Lower bounds from smaller clusters, for charges (−2, +3, +3, −2, −2) of masses (3, 1.5, 1.5, 1, 1)

Five point charges move in continuous three-dimensional space, with H = Σ pᵢ²/2mᵢ + Σᵢ<ⱼ qᵢqⱼ/rᵢⱼ and ħ = 1. Particles 1 to 5 have charges −2, +3, +3, −2, −2 and masses 3, 1.5, 1.5, 1, 1. E is the bottom of the spectrum, at zero total momentum, with identical particles symmetric in space. Labels such as 12 name groups of particles. Bound E by splitting H.

Bounds are rounded outwards (lower ones down, upper ones up), with each ν in the sums over pairs rounded down. Gaps, and percentages of them, come from the printed numbers.

If H is split into pieces, E is at least the sum of their ground energies. An attraction −g/r with kinetic energy νk²/2, where the momentum k is conjugate to the separation, has the ground energy −g²/(2ν). An isolated pair has ν = 1/mᵢ + 1/mⱼ:
attracting pairs | g | ν | energy alone
12, 13 | 6 | 1 | −18
24, 25, 34, 35 | 6 | 5/3 | −10.8

Drop the repulsions (14, 15, 23, 45) and divide each particle's kinetic energy equally among its attractions. Rounded down, the pairs get ν₁₂ = ν₁₃ = 7/18; ν₂₄ = ν₂₅ = ν₃₄ = ν₃₅ = 13/18, so E ≥ −½[2 × 36/(7/18) + 4 × 36/(13/18)] ≥ −192.27. Better, particle 1 gives 0.5 to 12 and 0.5 to 13; 2 gives 0.66 to 12, 0.17 to 24 and 0.17 to 25; 3 gives 0.66 to 13, 0.17 to 34 and 0.17 to 35; 4 gives 0.5 to 24 and 0.5 to 34; 5 gives 0.5 to 25 and 0.5 to 35. Then ν₁₂ = ν₁₃ = 0.6066; ν₂₄ = ν₂₅ = ν₃₄ = ν₃₅ = 0.6133, and E ≥ −½[2 × 36/0.6066 + 4 × 36/0.6133] ≥ −176.75.

At zero total momentum p₁ can be eliminated, and any combination Σcₙpₙ with cⱼ − cᵢ = 1 (and c₁ = 0) is conjugate to the separation of i and j. A semidefinite program picks
k₁₂ = p₂ + 0.303p₃ + 0.482p₄ + 0.482p₅, ν₁₂ = 0.741
k₁₃ = 0.303p₂ + p₃ + 0.482p₄ + 0.482p₅, ν₁₃ = 0.741
k₂₄ = −0.293p₂ + 0.101p₃ + 0.707p₄ − 0.004p₅, ν₂₄ = 0.986
k₂₅ = −0.293p₂ + 0.101p₃ − 0.004p₄ + 0.707p₅, ν₂₅ = 0.986
k₃₄ = 0.101p₂ − 0.293p₃ + 0.707p₄ − 0.004p₅, ν₃₄ = 0.986
k₃₅ = 0.101p₂ − 0.293p₃ − 0.004p₄ + 0.707p₅, ν₃₅ = 0.986
To three decimals, Σνk² is 0.998p₂² + 0.998p₃² + 1.33p₄² + 1.33p₅² + 0.665p₂·p₃ + 0.665p₂·p₄ + 0.665p₂·p₅ + 0.665p₃·p₄ + 0.665p₃·p₅ + 0.666p₄·p₅, and twice the kinetic energy is p₂² + p₃² + 1.333p₄² + 1.333p₅² + 0.667p₂·p₃ + 0.667p₂·p₄ + 0.667p₂·p₅ + 0.667p₃·p₄ + 0.667p₃·p₅ + 0.667p₄·p₅. Unrounded, the latter minus the former is positive semidefinite. So E ≥ −½[2 × 36/0.741 + 4 × 36/0.986] ≥ −121.61.

A triple can also keep part of a repulsion. Each takes a positive part of the kinetic form, which fixes its three ν (rounded here, with their shares of the isolated values; the rest of each is spent in triples that lack that pair). Its energy is at least inf (hφ)/φ for its Hamiltonian h and any φ > 0 (Barta). Here log φ is a polynomial of 255 terms in compactified distances, and Bernstein expansions verify the infimum. With optimized shares:
123: potential −3.12/r₁₂ − 3.12/r₁₃ + 3.6/r₂₃, with ν₁₂ = 0.4391 (44%), ν₁₃ = 0.4391 (44%), ν₂₃ = 0.0610 (4.6%). Its pair 12 alone would have −11.08, and the triple is above −11.210.
124 (and likewise 125, 134, 135): potential −1.44/r₁₂ − 1.86/r₂₄ + 2/r₁₄, with ν₁₂ = 0.2381 (24%), ν₂₄ = 0.3972 (24%), ν₁₄ = 0.0325 (2.4%). Its pair 24 alone would have −4.355, and the triple is above −4.391.
245 (and likewise 345): potential −1.74/r₂₄ − 1.74/r₂₅ + 2/r₄₅, with ν₂₄ = 0.3807 (23%), ν₂₅ = 0.3807 (23%), ν₄₅ = 0.0602 (3.0%). Its pair 24 alone would have −3.976, and the triple is above −4.013.
234 (and likewise 235): potential −2.4/r₂₄ − 2.4/r₃₄ + 2.7/r₂₃, with ν₂₄ = 0.6431 (39%), ν₃₄ = 0.6431 (39%), ν₂₃ = 0.0092 (0.69%). Its pair 24 alone would have −4.478, and the triple is above −4.767.
So E ≥ −11.210 − 4 × 4.391 − 2 × 4.013 − 2 × 4.767 ≥ −46.34.

From above, 300 correlated Gaussians give E ≤ −35.07, in ball arithmetic. Relative to that energy:
pieces | E ≥ | gap | seconds
pairs, equal shares | −192.27 | 448% | –
pairs, tuned shares | −176.75 | 404% | –
pairs, mixed momenta | −121.61 | 247% | 0.03
triples | −46.34 | 32% | 92
Thus −46.34 ≤ E ≤ −35.07, from the row for triples. Triples close 87% of the gap that pairs leave.

The rest is uncertified. The triples' own trial energies add up to −45.95, so up to about 3.5% of their gap comes from bounding them, and the rest from the splitting. With the repulsions dropped, the best triples would give about −118. In the Gaussian state the repulsion is 17.4 (14, 15), 19.1 (23) and 7.28 (45), or 51% of the pairs' gap of 86.54. Each triple's mean in that state exceeds its bound. The last column is the loss, relative to |E|, of the best splitting without that triple and its copies.
triple | mean | excess, over all copies | loss without it
123 | −10.145 | 1.065 | 21%
124 (×4) | −3.175 | 4.864 | 53%
245 (×2) | −2.647 | 2.732 | 16%
234 (×2) | −3.469 | 2.596 | 34%

The relaxations' optimal ⟨1/r⟩, beside the Gaussian state's:
pairs | coupling | pairs' optimum | triples' optimum | Gaussians
12, 13 | −6 | 8.10 | 4.4 | 4.12
14, 15 | +4 | dropped | 1.4 | 2.18
23 | +9 | dropped | 1.4 | 2.12
24, 25, 34, 35 | −6 | 6.09 | 2.8 | 2.69
45 | +4 | dropped | 0.88 | 1.82